# Second-order perturbation theory made rigorous with dressed annihilators: one C–C σ bond and one Si–C σ bond of the molecule CC(N)(F)[SiH3]

The molecule C₂H₈FNSi (SMILES CC(N)(F)[SiH3], with its heavy atoms numbered from the left). Bond lengths in Å: C1–C2 1.52; C2–Si 1.93. We keep 4 electrons in 4 localized RHF/6-31G orbitals, and freeze the other 46. Filled in the mean field: 1 = σ(C1–C2), 2 = σ(C2–Si). Empty: 3 = σ*(C2–Si), 4 = σ*(C1–C2).

H = Σ h_pq E_pq + ½ Σ (pq|rs) (E_pq E_rs − δ_qr E_ps), where E_pq = a†_p↑ a_q↑ + a†_p↓ a_q↓. It is defined by these rounded integrals, in units of 10 millihartree, with h_pq = h_qp and (pq|rs) = (qp|rs) = (rs|pq). Any others are zero.
h11 = −225, h22 = −203, h33 = −116, h44 = −130, h12 = −15, h13 = −3, h14 = 20, h23 = −29, h24 = 5, h34 = 3
(11|11) = 70, (11|22) = 40, (11|33) = 34, (11|44) = 63, (22|22) = 61, (22|33) = 47, (22|44) = 41, (33|33) = 42, (33|44) = 34, (44|44) = 62
(12|12) = 2, (13|13) = 1, (14|14) = 15, (23|23) = 11, (24|24) = 2, (34|34) = 2
(11|12) = 1, (11|14) = −2, (11|23) = 11, (11|24) = −3, (22|12) = 2, (22|13) = 2, (22|14) = −10, (22|23) = 9, (33|12) = 1, (33|13) = 1, (33|14) = −8, (33|23) = 5, (44|12) = 1, (44|14) = −1, (44|23) = 11, (44|24) = −2
(12|13) = 1, (12|14) = −1, (12|23) = 1, (12|24) = −2, (12|34) = −1, (13|24) = −1, (13|34) = −1, (14|23) = −5, (14|24) = −1, (23|34) = 1, (24|34) = 2

Proved bounds are rounded outwards, and the gaps between them come from the printed numbers. Means, estimates and other approximate numbers below are rounded one at a time, so a list of them can miss its exact total in the last digit, and one that shows as zero may just be small.

The aim is to bound the lowest energy E of 4 electrons from below. The plan, which follows Hastings, is to square operators that annihilate the ground state to first order in the repulsion. Write E12 for E_pq with p = 1 and q = 2, n1 = E11, T12 = E12 + E21, a1 = a_1↑ and |A|² = A†A.

## Normal order about the mean field

The mean-field determinant Φ = |2200⟩ has the energy −569, which is worked out below. Let i and j run over its filled orbitals and a and b over its empty ones, and count holes and excited electrons by x1 = 2 − n1, x2 = 2 − n2, x3 = n3 and x4 = n4. Then
H = −569 + F + V + V† + W,
where V = ½ Σ (ia|jb) E_ai E_bj excites two electrons:
V = 0.5 E31² − E31E42 + 7.5 E41² − 5 E41E32 − E41E42 + 5.5 E32² + E42²
W is the rest of the repulsion, written with operators X_pq (p ≤ q) that give zero on Φ: the de-excitations E_ia, the T_ij and T_ab, and δn_p, which is n_p less its value in Φ. It is Σ (pq|rs) X_pq† X_rs, with a factor ½ on each term in which neither X is a de-excitation. That leaves a one-electron operator F. It is the Fock operator, measured from Φ,
77 x1 + 64 x2 + 34 x3 + 61 x4 − 12 T12 + T23 + 3 T34
less the self-repulsion that W gives to a single hole or excited electron, which is ½ Σ_k (ik|kj) or ½ Σ_c (ac|cb), summed over the orbitals on its own side:
F = 41 x1 + 32.5 x2 + 12 x3 + 29 x4 − 10.5 T12 + T23 + 3 T34

## A trial state

H is small enough to diagonalize numerically, so we use the ground state and its energy to choose a short trial state, allowing up to seven configurations and 26 determinants in all. For an upper bound, mix these configurations, where |2↑↓0⟩ means a†_1↑ a†_1↓ a†_2↑ a†_3↓ acting on the vacuum, and so on:
φ1 = |2200⟩
φ2 = |0202⟩
φ3 = |2020⟩
φ4 = |↑↑↓↓⟩ − 2|↑↓↑↓⟩ + |↑↓↓↑⟩ + |↓↑↑↓⟩ − 2|↓↑↓↑⟩ + |↓↓↑↑⟩
φ5 = |2↑↓0⟩ − |2↓↑0⟩
φ6 = |↑↓02⟩ − |↓↑02⟩
φ7 = |0022⟩
The determinant |2200⟩ has the energy −2·225 − 2·203 + 70 + 61 + 4·40 − 2·2 = −569. By the Slater–Condon rules, the lower triangle of ⟨φi|H + 569|φj⟩ is
φ1: 0
φ2: 15, 186
φ3: 11, 0, 133
φ4: −30, −24, −24, 1992
φ5: 2, 0, −6, 12, 146
φ6: 2, −20, 0, −18, 0, 352
φ7: 0, 11, 15, −30, 0, 0, 313
Take ψ = 200 φ1 − 16 φ2 − 16 φ3 + 3 φ4 − 3 φ5 − 2 φ6 + 2 φ7. Then ⟨ψ|H + 569|ψ⟩ = −102106 and ⟨ψ|ψ⟩ = 40650, so E ≤ −569 − 102106/40650 ≤ −571.51.

For comparison, second-order perturbation theory lowers the energy by Σ (ia|jb)(2 (ia|jb) − (ib|ja))/(ε_a + ε_b − ε_i − ε_j). With the diagonal of the Fock matrix as ε, and one term for each set of orbitals, that is 1/222 + 84/236 + 225/276 + 2/263 + 121/196 + 4/250 ≈ 1.82. It is an estimate, and not a bound in either direction.

## Dropping the rest of the repulsion

W gives zero on Φ, so dropping it costs nothing at first order. But it has to be nonnegative, and the factor ½, or the rounding of the integrals, can spoil that. Here T12² has the coefficient 1, |E24|² has 2 and each of their cross terms −2, whose square is more than the product. Add a little of some |X|², and pay for that out of F, using |E_ia|² ≤ x_i + x_a, δn_p² ≤ 2 x_p, and T_pq² ≤ 2 x_p + 2 x_q for two filled or two empty orbitals. Where W has some to spare, it can give to F instead, because an integer q has q² ≥ ±q. We tune these amounts numerically for the best bound, together with the weights of the squares in the next section.

Since the δn add up to zero, δn4 can be eliminated, and an exact Cholesky factorization of the coefficients then shows that
W + 0.7 T12² + 1.6|E13|² + 3.4|E24|² + 0.6 T34² − 0.1 δn1² − 1.7 δn2² − 0.5 δn3² ≥ 0.
The terms after W are at most 2.9 x1 + 3.1 x2 + 2.3 x3 + 4.6 x4, which comes out of F.

## Dressing the annihilators

To first order the ground state is (1 − ½ Σ t_iajb E_ai E_bj) Φ, for some amplitudes t. To that order it is annihilated by a_a + θ_a and by a_i† + θ_i, where
θ_a = Σ t_iajb a_i E_bj (summed over i, j, b) and θ_i = −Σ t_iajb a_a† E_bj (summed over a, j, b).
Square each of these with a weight w_p, and add its partner w_p |θ_p†|², and the same for spin down. The squares contain w_p x_p, which comes out of F. Their cross terms add up to exactly V + V† if
t_iajb = (ia|jb)/(w_i + w_a + w_j + w_b).
What remains is the anticommutator w_p (θ†θ + θθ†), in which the partner has cancelled the terms with six fermion operators. To bound it, expand θ = Σ c_m m, where each m is a different product of three operators that create holes or excited electrons. Each m†m + mm† is at most 1. If m and m′ have no factor in common, m† anticommutes with m′. If they share one or two factors, their cross terms are at most ½ |c c′| or |c c′| times the number of holes and excited electrons in the spin orbitals that they don't share.

The constants add up to the second-order formula with w_a in place of ε_a and −w_i in place of ε_i, so the weights should be as large as F allows. Its coefficients of x, after paying for W, are (38.1, 29.4, 9.7, 24.4). There are as many holes as excited electrons, so a chemical potential can move any amount from one side to the other. Only the sums w_i + w_a matter, and the tightest limit is about w2 + w3 ≤ 39.1. It can be worth exceeding a limit, but then the leftover one-electron operator goes negative, and that is paid for below. To avoid that, some must also be kept back for the cross terms, and a term b T_pq between two filled or two empty orbitals needs the amounts kept back from them to have a product of about b² or more. We alternate between tuning and adjusting what is kept back for the cross terms, and stop after three adjustments. Tuning the weights numerically, together with the changes to W, gives
w1 = 16, w2 = 11, w3 = 11, w4 = 26
The second-order formula then gives 1/54 + 84/64 + 225/84 + 2/79 + 121/44 + 4/74 ≈ 6.84.
With Σ for the sum over the two spins, and rounding up,
θ1 = −(1/54) a3†E31 + (1/64) a3†E42 − (15/84) a4†E41 + (5/64) a4†E32 + (1/79) a4†E42
16 Σ (θ1†θ1 + θ1θ1†) ≤ 1.37 + 0.29 x1 + 0.39 x2 + 0.43 x3 + 0.36 x4
θ2 = (5/64) a3†E41 − (11/44) a3†E32 + (1/64) a4†E31 + (1/79) a4†E41 − (2/74) a4†E42
11 Σ (θ2†θ2 + θ2θ2†) ≤ 1.63 + 0.32 x1 + 0.25 x2 + 0.36 x3 + 0.4 x4
θ3 = (1/54) a1E31 − (1/64) a1E42 − (5/64) a2E41 + (11/44) a2E32
11 Σ (θ3†θ3 + θ3θ3†) ≤ 1.61 + 0.35 x1 + 0.31 x2 + 0.24 x3 + 0.3 x4
θ4 = (15/84) a1E41 − (5/64) a1E32 − (1/79) a1E42 − (1/64) a2E31 − (1/79) a2E41 + (2/74) a2E42
26 Σ (θ4†θ4 + θ4θ4†) ≤ 2.25 + 0.77 x1 + 0.87 x2 + 0.63 x3 + 0.47 x4

Subtracting all this leaves the one-electron operator
20.37 x1 + 16.58 x2 − 2.96 x3 − 3.13 x4 − 10.5 T12 + T23 + 3 T34
It is zero in Φ. Filling the lowest eigenvectors of its matrix, with their eigenvalues bounded in exact arithmetic, shows that it is never below −0.41. Hence
E ≥ −569 − 1.37 − 1.63 − 1.61 − 2.25 − 0.41 = −576.27

The lower bound is at most 4.76 below the upper bound. Evaluating each nonnegative part in ψ shows where that slack lies.

| part | slack |
| --- | --- |
| the squares of the dressed operators | 2.73 |
| their partners | 0.05 |
| the bounds on the anticommutators | 0.13 |
| the dropped W, and the bounds on the terms added to it | 1.03 |
| the leftover one-electron operator | 0.82 |

We also tried keeping parts of |E14|² and |E23|² back from W and dressing them too, but that raised the bound by only about 0.04, so we stay with the simpler proof. For such a try we roughly estimate each de-excitation's gain, and take up to four, in the order of their orbitals, from those whose estimates are over 8% of the largest.

## Result

So −576.27 ≤ E ≤ −571.51 is proved for this Hamiltonian. The window is 4.76 wide (about 48 millihartree), against the 2.51 by which the upper bound lies below the mean-field determinant. Diagonalizing in floating point gives E ≈ −571.56, which isn't part of the proof.

# The same method for 6 electrons in 5 orbitals of the cation CN[NH3+]

The cation CH₇N₂⁺ (SMILES CN[NH3+], with its heavy atoms numbered from the left). Bond lengths in Å: C–N2 1.45; C–H5 1.09. We keep 6 electrons in 5 localized RHF/6-31G orbitals, and freeze the other 20. Filled in the mean field: 1 = σ(C–N2), 2 = σ(C–H5), 3 = sp(N2). Empty: 4 = σ*(C–N2), 5 = σ*(C–H5).

H = Σ h_pq E_pq + ½ Σ (pq|rs) (E_pq E_rs − δ_qr E_ps), where E_pq = a†_p↑ a_q↑ + a†_p↓ a_q↓. It is defined by these rounded integrals, in units of 10 millihartree, with h_pq = h_qp and (pq|rs) = (qp|rs) = (rs|pq). Any others are zero.
h11 = −366, h22 = −288, h33 = −304, h44 = −260, h55 = −196, h12 = −14, h13 = −15, h14 = 18, h15 = −4, h23 = −2, h24 = −12, h25 = −23, h34 = 8, h35 = 1, h45 = −5
(11|11) = 75, (11|22) = 40, (11|33) = 54, (11|44) = 66, (11|55) = 39, (22|22) = 69, (22|33) = 27, (22|44) = 45, (22|55) = 64, (33|33) = 74, (33|44) = 49, (33|55) = 26, (44|44) = 65, (44|55) = 44, (55|55) = 64
(12|12) = 1, (13|13) = 4, (14|14) = 17, (15|15) = 1, (24|24) = 3, (25|25) = 16, (34|34) = 3, (45|45) = 2
(11|12) = 1, (11|13) = 1, (11|14) = −7, (11|24) = 4, (11|25) = 9, (11|34) = −3, (11|45) = 1, (22|12) = 2, (22|14) = 9, (22|15) = 2, (22|23) = −1, (22|24) = 1, (22|34) = −2, (22|45) = 1, (33|12) = 1, (33|13) = 4, (33|14) = −14, (33|24) = 2, (33|25) = 3, (33|34) = −1, (33|35) = −1, (33|45) = 1, (44|12) = 1, (44|14) = −1, (44|24) = 2, (44|25) = 11, (44|34) = −2, (44|45) = 1, (55|12) = 1, (55|14) = 9, (55|15) = 2, (55|23) = −1, (55|24) = 1, (55|25) = −2, (55|34) = −2, (55|35) = 1, (55|45) = 1
(12|14) = 1, (12|15) = 1, (12|24) = 2, (12|25) = 1, (12|45) = 1, (13|14) = −1, (13|34) = −3, (14|25) = 4, (14|34) = −1, (14|45) = −1, (15|24) = 1, (15|45) = 2, (24|25) = 1, (24|45) = 2, (25|34) = −1, (25|45) = −1

The aim is to bound the lowest energy E of 6 electrons from below.

## Normal order about the mean field

The mean-field determinant Φ = |22200⟩ has the energy −1224, which is worked out below. Let i and j run over its filled orbitals and a and b over its empty ones, and count holes and excited electrons by x1 = 2 − n1, x2 = 2 − n2, x3 = 2 − n3, x4 = n4 and x5 = n5. Then
H = −1224 + F + V + V† + W,
where V = ½ Σ (ia|jb) E_ai E_bj excites two electrons:
V = 8.5 E41² + 4 E41E52 − E41E43 + 0.5 E51² + E51E42 + 1.5 E42² + E42E52 + 8 E52² − E52E43 + 1.5 E43²
W is the rest of the repulsion, written with operators X_pq (p ≤ q) that give zero on Φ: the de-excitations E_ia, the T_ij and T_ab, and δn_p, which is n_p less its value in Φ. That leaves a one-electron operator F. It is the Fock operator, measured from Φ,
108 x1 + 86 x2 + 72 x3 + 37 x4 + 45 x5 − 9 T12 − 10 T13 + 2 T14 − T15 − 3 T23 − 2 T34
less the self-repulsion that W gives to a single hole or excited electron, which is ½ Σ_k (ik|kj) or ½ Σ_c (ac|cb), summed over the orbitals on its own side:
F = 68 x1 + 51 x2 + 33 x3 + 3.5 x4 + 12 x5 − 7.5 T12 − 7.5 T13 + 2 T14 − T15 − 3.5 T23 − 2 T34 − T45

## A trial state

H is small enough to diagonalize numerically, so we use the ground state and its energy to choose a short trial state, allowing up to seven configurations and 26 determinants in all. For an upper bound, mix these configurations, where |22↑↓0⟩ means a†_1↑ a†_1↓ a†_2↑ a†_2↓ a†_3↑ a†_4↓ acting on the vacuum, and so on:
φ1 = |22200⟩
φ2 = |20202⟩
φ3 = |02220⟩
φ4 = |↑↑2↓↓⟩ + |↑↓2↑↓⟩ − 2|↑↓2↓↑⟩ − 2|↓↑2↑↓⟩ + |↓↑2↓↑⟩ + |↓↓2↑↑⟩
φ5 = |22↑↓0⟩ − |22↓↑0⟩
φ6 = |↑22↓0⟩ − |↓22↑0⟩
φ7 = |20220⟩
The determinant |22200⟩ has the energy −2·366 − 2·288 − 2·304 + 75 + 69 + 74 + 4·40 + 4·54 + 4·27 − 2·1 − 2·4 = −1224. By the Slater–Condon rules, the lower triangle of ⟨φi|H + 1224|φj⟩ is
φ1: 0
φ2: 16, 171
φ3: 17, 0, 200
φ4: −24, −18, −18, 2364
φ5: −4, 0, 2, 0, 132
φ6: 4, 0, 16, −12, 16, 226
φ7: 3, 2, 1, 6, 0, −4, 206
Take ψ = 100 φ1 − 9 φ2 − 8 φ3 + φ4 + 3 φ5 − φ6 − φ7. Then ⟨ψ|H + 1224|ψ⟩ = −33233 and ⟨ψ|ψ⟩ = 10178, so E ≤ −1224 − 33233/10178 ≤ −1227.26.

For comparison, second-order perturbation theory lowers the energy by Σ (ia|jb)(2 (ia|jb) − (ib|ja))/(ε_a + ε_b − ε_i − ε_j). With the diagonal of the Fock matrix as ε, and one term for each set of orbitals, that is 289/290 + 52/276 + 2/254 + 1/306 + 9/246 + 2/254 + 4/240 + 256/262 + 9/218 ≈ 2.28.

## Dropping the rest of the repulsion

W gives zero on Φ, so dropping it costs nothing at first order. But it has to be nonnegative, and the factor ½, or the rounding of the integrals, can spoil that. Here |E15|² has the coefficient 1, T45² has 1 and each of their cross terms 2, whose square is more than the product. Add a little of some |X|², and pay for that out of F, using |E_ia|² ≤ x_i + x_a, δn_p² ≤ 2 x_p, and T_pq² ≤ 2 x_p + 2 x_q for two filled or two empty orbitals. Where W has some to spare, it can give to F instead, because an integer q has q² ≥ ±q.

Since the δn add up to zero, δn5 can be eliminated, and an exact Cholesky factorization of the coefficients then shows that
W + 1.1 δn1² + 0.7 δn4² + 3.1 δn5² + 0.9 T12² + 0.6 T13² + 2.1|E14|² + 3.7|E15|² + 0.5 T23² + 3.4|E24|² + 0.1|E25|² + 1.9|E34|² + 1.5|E35|² + 1.6 T45² − 2.6 δn2² − 4.7 δn3² ≥ 0.
The terms after W are at most 11 x1 + 3.7 x2 + 0.9 x3 + 12 x4 + 14.7 x5, which comes out of F.

## Dressing the annihilators

The constants add up to the second-order formula with w_a in place of ε_a and −w_i in place of ε_i, so the weights should be as large as F allows. Its coefficients of x, after paying for W, are (57, 47.3, 32.1, −8.5, −2.7). Only the sums w_i + w_a matter, and the tightest limit is about w3 + w4 ≤ 23.6. It can be worth exceeding a limit, but then the leftover one-electron operator goes negative, and that is paid for below. Tuning the weights numerically, together with the changes to W, gives
w1 = 25, w2 = 25, w3 = 3.2, w4 = 3.2, w5 = 10
The second-order formula then gives 289/56.4 + 52/63.2 + 2/34.6 + 1/70 + 9/56.4 + 2/63.2 + 4/41.4 + 256/70 + 9/12.8 ≈ 10.67.
With Σ for the sum over the two spins, and rounding up,
θ1 = −(17/56.4) a4†E41 − (4/63.2) a4†E52 + (1/34.6) a4†E43 − (1/70) a5†E51 − (1/63.2) a5†E42
25 Σ (θ1†θ1 + θ1θ1†) ≤ 4.93 + 0.72 x1 + 0.64 x2 + 0.27 x3 + 0.7 x4 + 0.76 x5
θ2 = −(1/63.2) a4†E51 − (3/56.4) a4†E42 − (1/63.2) a4†E52 − (4/63.2) a5†E41 − (1/63.2) a5†E42 − (16/70) a5†E52 + (1/41.4) a5†E43
25 Σ (θ2†θ2 + θ2θ2†) ≤ 3.17 + 0.7 x1 + 0.69 x2 + 0.31 x3 + 1.36 x4 + 1.24 x5
θ3 = (1/34.6) a4†E41 + (1/41.4) a4†E52 − (3/12.8) a4†E43
3.2 Σ (θ3†θ3 + θ3θ3†) ≤ 0.37 + 0.03 x1 + 0.03 x2 + 0.04 x3 + 0.03 x4 + 0.03 x5
θ4 = (17/56.4) a1E41 + (4/63.2) a1E52 − (1/34.6) a1E43 + (1/63.2) a2E51 + (3/56.4) a2E42 + (1/63.2) a2E52 − (1/34.6) a3E41 − (1/41.4) a3E52 + (3/12.8) a3E43
3.2 Σ (θ4†θ4 + θ4θ4†) ≤ 1.02 + 0.48 x1 + 0.23 x2 + 0.42 x3 + 0.11 x4 + 0.13 x5
θ5 = (1/70) a1E51 + (1/63.2) a1E42 + (4/63.2) a2E41 + (1/63.2) a2E42 + (16/70) a2E52 − (1/41.4) a2E43
10 Σ (θ5†θ5 + θ5θ5†) ≤ 1.21 + 0.29 x1 + 0.29 x2 + 0.11 x3 + 0.33 x4 + 0.25 x5

Subtracting all this leaves the one-electron operator
29.78 x1 + 20.42 x2 + 27.75 x3 − 14.23 x4 − 15.11 x5 − 7.5 T12 − 7.5 T13 + 2 T14 − T15 − 3.5 T23 − 2 T34 − T45
It is zero in Φ. Filling the lowest eigenvectors of its matrix, with their eigenvalues bounded in exact arithmetic, shows that it is never below −2.41. Hence
E ≥ −1224 − 4.93 − 3.17 − 0.37 − 1.02 − 1.21 − 2.41 = −1237.11

The lower bound is at most 9.85 below the upper bound.

| part | slack |
| --- | --- |
| the squares of the dressed operators | 5.55 |
| their partners | 0.07 |
| the bounds on the anticommutators | 0.20 |
| the dropped W, and the bounds on the terms added to it | 1.60 |
| the leftover one-electron operator | 2.43 |

We also tried keeping parts of |E14|², |E25|² and |E34|² back from W and dressing them too, but tuning showed that little or nothing is worth keeping, so we stay with the simpler proof.

## Result

So −1237.11 ≤ E ≤ −1227.26 is proved for this Hamiltonian. The window is 9.85 wide (about 99 millihartree), against the 3.26 by which the upper bound lies below the mean-field determinant. Diagonalizing in floating point gives E ≈ −1227.42, which isn't part of the proof.

# The same method for one C–N π bond and one Zn–C σ bond of Zn(CN)(OH)₂⁻

Zn(CN)(OH)₂⁻, trigonal planar at the metal. Bond lengths in Å: Zn–C 1.90; C–N 1.17. We keep 4 electrons in 4 localized RHF/def2-SVP orbitals, and freeze the other 58. Filled in the mean field: 1 = σ(Zn–C), 2 = π(C–N). Empty: 3 = π*(C–N), 4 = σ*(Zn–C).

H = Σ h_pq E_pq + ½ Σ (pq|rs) (E_pq E_rs − δ_qr E_ps), where E_pq = a†_p↑ a_q↑ + a†_p↓ a_q↓. It is defined by these rounded integrals, in units of 10 millihartree, with h_pq = h_qp and (pq|rs) = (qp|rs) = (rs|pq). Any others are zero.
h11 = −178, h22 = −153, h33 = −123, h44 = −74, h14 = 28, h23 = −16
(11|11) = 61, (11|22) = 38, (11|33) = 45, (11|44) = 45, (22|22) = 52, (22|33) = 52, (22|44) = 29, (33|33) = 56, (33|44) = 34, (44|44) = 38
(12|12) = 2, (13|13) = 5, (14|14) = 9, (23|23) = 15, (24|24) = 1, (34|34) = 2
(11|14) = −13, (11|23) = 12, (22|14) = −8, (22|23) = −4, (33|14) = −11, (33|23) = −1, (44|14) = −6, (44|23) = 8
(12|13) = 3, (12|24) = −1, (12|34) = −1, (13|24) = −1, (13|34) = −2, (14|23) = −4, (24|34) = 1

The aim is to bound the lowest energy E of 4 electrons from below.

## Normal order about the mean field

The mean-field determinant Φ = |2200⟩ has the energy −401, which is worked out below. Let i and j run over its filled orbitals and a and b over its empty ones, and count holes and excited electrons by x1 = 2 − n1, x2 = 2 − n2, x3 = n3 and x4 = n4. Then
H = −401 + F + V + V† + W,
where V = ½ Σ (ia|jb) E_ai E_bj excites two electrons:
V = 2.5 E31² − E31E42 + 4.5 E41² − 4 E41E32 + 7.5 E32² + 0.5 E42²
W is the rest of the repulsion, written with operators X_pq (p ≤ q) that give zero on Φ: the de-excitations E_ia, the T_ij and T_ab, and δn_p, which is n_p less its value in Φ. That leaves a one-electron operator F. It is the Fock operator, measured from Φ,
43 x1 + 27 x2 + 51 x3 + 64 x4 + T23
less the self-repulsion that W gives to a single hole or excited electron, which is ½ Σ_k (ik|kj) or ½ Σ_c (ac|cb), summed over the orbitals on its own side:
F = 11.5 x1 + 22 x3 + 44 x4 + T23

## A trial state

H is small enough to diagonalize numerically, so we use the ground state and its energy to choose a short trial state, allowing up to seven configurations and 26 determinants in all. For an upper bound, mix these configurations, where |2200⟩ means a†_1↑ a†_1↓ a†_2↑ a†_2↓ acting on the vacuum, and so on:
φ1 = |2200⟩
φ2 = |2020⟩
φ3 = |0202⟩
φ4 = |↑↑↓↓⟩ − 2|↑↓↑↓⟩ + |↑↓↓↑⟩ + |↓↑↑↓⟩ − 2|↓↑↓↑⟩ + |↓↓↑↑⟩
φ5 = |0220⟩
φ6 = |0022⟩
The determinant |2200⟩ has the energy −2·178 − 2·153 + 61 + 52 + 4·38 − 2·2 = −401. By the Slater–Condon rules, the lower triangle of ⟨φi|H + 401|φj⟩ is
φ1: 0
φ2: 15, 86
φ3: 9, 0, 151
φ4: −24, −18, −18, 1488
φ5: 5, 2, 2, 6, 135
φ6: 0, 9, 15, −24, 1, 233
Take ψ = 200 φ1 − 33 φ2 − 11 φ3 + 3 φ4 − 7 φ5 + 2 φ6. Then ⟨ψ|H + 401|ψ⟩ = −143968 and ⟨ψ|ψ⟩ = 41371, so E ≤ −401 − 143968/41371 ≤ −404.47.

For comparison, second-order perturbation theory lowers the energy by Σ (ia|jb)(2 (ia|jb) − (ib|ja))/(ε_a + ε_b − ε_i − ε_j). With the diagonal of the Fock matrix as ε, and one term for each set of orbitals, that is 25/188 + 52/185 + 81/214 + 225/156 + 1/182 ≈ 2.24.

## Dropping the rest of the repulsion

W gives zero on Φ, so dropping it costs nothing at first order. But it has to be nonnegative, and the factor ½, or the rounding of the integrals, can spoil that. Here T12² has the coefficient 1, |E13|² has 5 and each of their cross terms 3, whose square is more than the product. Add a little of some |X|², and pay for that out of F, using |E_ia|² ≤ x_i + x_a, δn_p² ≤ 2 x_p, and T_pq² ≤ 2 x_p + 2 x_q for two filled or two empty orbitals. Where W has some to spare, it can give to F instead, because an integer q has q² ≥ ±q.

Since the δn add up to zero, δn4 can be eliminated, and an exact Cholesky factorization of the coefficients then shows that
W + 0.8 δn1² + 1.8 δn4² + 1.4 T12² + |E13|² + 2.9|E14|² + 0.9|E24|² + 0.7 T34² − 0.5 δn3² − (δn1 + δn4)² − (δn2 + δn3)² ≥ 0.
Use (δn1 + δn4)² ≥ x1 − x4 and (δn2 + δn3)² ≥ −x2 + x3. The terms after W are at most 7.3 x1 + 4.7 x2 + 0.9 x3 + 9.8 x4, which comes out of F.

## Dressing the annihilators

The constants add up to the second-order formula with w_a in place of ε_a and −w_i in place of ε_i, so the weights should be as large as F allows. Its coefficients of x, after paying for W, are (4.2, −4.7, 21.1, 34.2). Only the sums w_i + w_a matter, and the tightest limit is about w2 + w3 ≤ 16.4. It can be worth exceeding a limit, but then the leftover one-electron operator goes negative, and that is paid for below. Tuning the weights numerically, together with the changes to W, gives
w1 = 16, w2 = 6, w3 = 6, w4 = 18
The second-order formula then gives 25/44 + 52/46 + 81/68 + 225/24 + 1/48 ≈ 12.29.
With Σ for the sum over the two spins, and rounding up,
θ1 = −(5/44) a3†E31 + (1/46) a3†E42 − (9/68) a4†E41 + (4/46) a4†E32
16 Σ (θ1†θ1 + θ1θ1†) ≤ 1.37 + 0.35 x1 + 0.46 x2 + 0.71 x3 + 0.64 x4
θ2 = (4/46) a3†E41 − (15/24) a3†E32 + (1/46) a4†E31 − (1/48) a4†E42
6 Σ (θ2†θ2 + θ2θ2†) ≤ 4.85 + 0.38 x1 + 0.34 x2 + 0.44 x3 + 0.47 x4
θ3 = (5/44) a1E31 − (1/46) a1E42 − (4/46) a2E41 + (15/24) a2E32
6 Σ (θ3†θ3 + θ3θ3†) ≤ 4.99 + 0.86 x1 + 0.84 x2 + 0.39 x3 + 0.43 x4
θ4 = (9/68) a1E41 − (4/46) a1E32 − (1/46) a2E31 + (1/48) a2E42
18 Σ (θ4†θ4 + θ4θ4†) ≤ 1.09 + 0.35 x1 + 0.43 x2 + 0.37 x3 + 0.24 x4

Subtracting all this leaves the one-electron operator
−13.74 x1 − 12.77 x2 + 13.19 x3 + 14.42 x4 + T23
It is zero in Φ. Filling the lowest eigenvectors of its matrix, with their eigenvalues bounded in exact arithmetic, shows that it is never below −1.63. Hence
E ≥ −401 − 1.37 − 4.85 − 4.99 − 1.09 − 1.63 = −414.93

The lower bound is at most 10.46 below the upper bound.

| part | slack |
| --- | --- |
| the squares of the dressed operators | 6.14 |
| their partners | 0.29 |
| the bounds on the anticommutators | 0.32 |
| the dropped W, and the bounds on the terms added to it | 2.05 |
| the leftover one-electron operator | 1.66 |

## Dressing the de-excitations too

The squares would vanish on the ground state, to first order, if their amplitudes were right. But moving the pair from 2 to 3 has t ≈ 0.63, against 0.17 in ψ, because its denominator is too small. The dropped W contains (ia|ia) |E_ia|², which repels the state in which both electrons have moved from i to a. So keep a part k |E_ia|² back from W, and dress it as well. Between the occupations (2, 0) and (0, 2) of i and a, |E_ia|² + t (E_ai² + E_ia²) + 2t² is at least the square 2 (t, 1)ᵀ(t, 1), and elsewhere it is nonnegative. That adds 2k to the denominator D = 2 w_i + 2 w_a of this one amplitude. If all of K = (ia|ia) could be kept, the gain would be K²/D − K²/(D + 2K).

| i → a | K | D | estimated gain |
| --- | --- | --- | --- |
| 1 → 3 | 5 | 44 | 0.11 |
| 1 → 4 | 9 | 68 | 0.25 |
| 2 → 3 | 15 | 24 | 5.21 |
| 2 → 4 | 1 | 48 | 0.00 |

But the more is kept, the more it costs to keep the rest of W nonnegative. In this step we consider only the de-excitations whose estimated gains are over 8% of the largest, and at most the first four of those. Try it for 2 → 3. Tuning everything again gives k = 2.7 for 2 → 3.

Since the δn add up to zero, δn4 can be eliminated, and an exact Cholesky factorization of the coefficients then shows that
W − 2.7|E23|² + 2.7 δn1² + 1.7 δn4² + 1.4 T12² + |E13|² + 1.2|E14|² + 0.9|E24|² + 0.7 T34² − 0.3 δn3² ≥ 0.
Apart from those kept back, the terms after W are at most 10.4 x1 + 3.7 x2 + 2.1 x3 + 6.9 x4, which comes out of F.

The weights from the same tuning are
w1 = 12, w2 = 5.7, w3 = 5.7, w4 = 22
for which the second-order formula gives 25/35.4 + 52/45.4 + 81/68 + 225/28.2 + 1/55.4 ≈ 11.04.
With the new denominators in the θ,
12 Σ (θ1†θ1 + θ1θ1†) ≤ 1.21 + 0.29 x1 + 0.38 x2 + 0.61 x3 + 0.56 x4
5.7 Σ (θ2†θ2 + θ2θ2†) ≤ 3.38 + 0.32 x1 + 0.28 x2 + 0.36 x3 + 0.38 x4
5.7 Σ (θ3†θ3 + θ3θ3†) ≤ 3.6 + 0.82 x1 + 0.79 x2 + 0.34 x3 + 0.38 x4
22 Σ (θ4†θ4 + θ4θ4†) ≤ 1.35 + 0.42 x1 + 0.52 x2 + 0.46 x3 + 0.3 x4
2.7 (|E23|² + (15/28.2)(E32² + E23²)) ≥ −1.53

Subtracting all this leaves the one-electron operator
−12.75 x1 − 11.37 x2 + 12.43 x3 + 13.48 x4 + T23
It is zero in Φ. Filling the lowest eigenvectors of its matrix, with their eigenvalues bounded in exact arithmetic, shows that it is never below −1.21. Hence
E ≥ −401 − 1.21 − 3.38 − 3.6 − 1.35 − 1.53 − 1.21 = −413.28

The lower bound is at most 8.81 below the upper bound.

| part | slack |
| --- | --- |
| the squares of the dressed operators | 4.32 |
| their partners | 0.21 |
| the bounds on the anticommutators | 0.31 |
| the dressed E23 | 0.76 |
| the dropped W, and the bounds on the terms added to it | 1.92 |
| the leftover one-electron operator | 1.27 |
| rounding of the total and of the rows above | 0.02 |

## Result

So −413.28 ≤ E ≤ −404.47 is proved for this Hamiltonian. The window is 8.81 wide (about 88 millihartree), against the 3.47 by which the upper bound lies below the mean-field determinant. Diagonalizing in floating point gives E ≈ −404.51, which isn't part of the proof.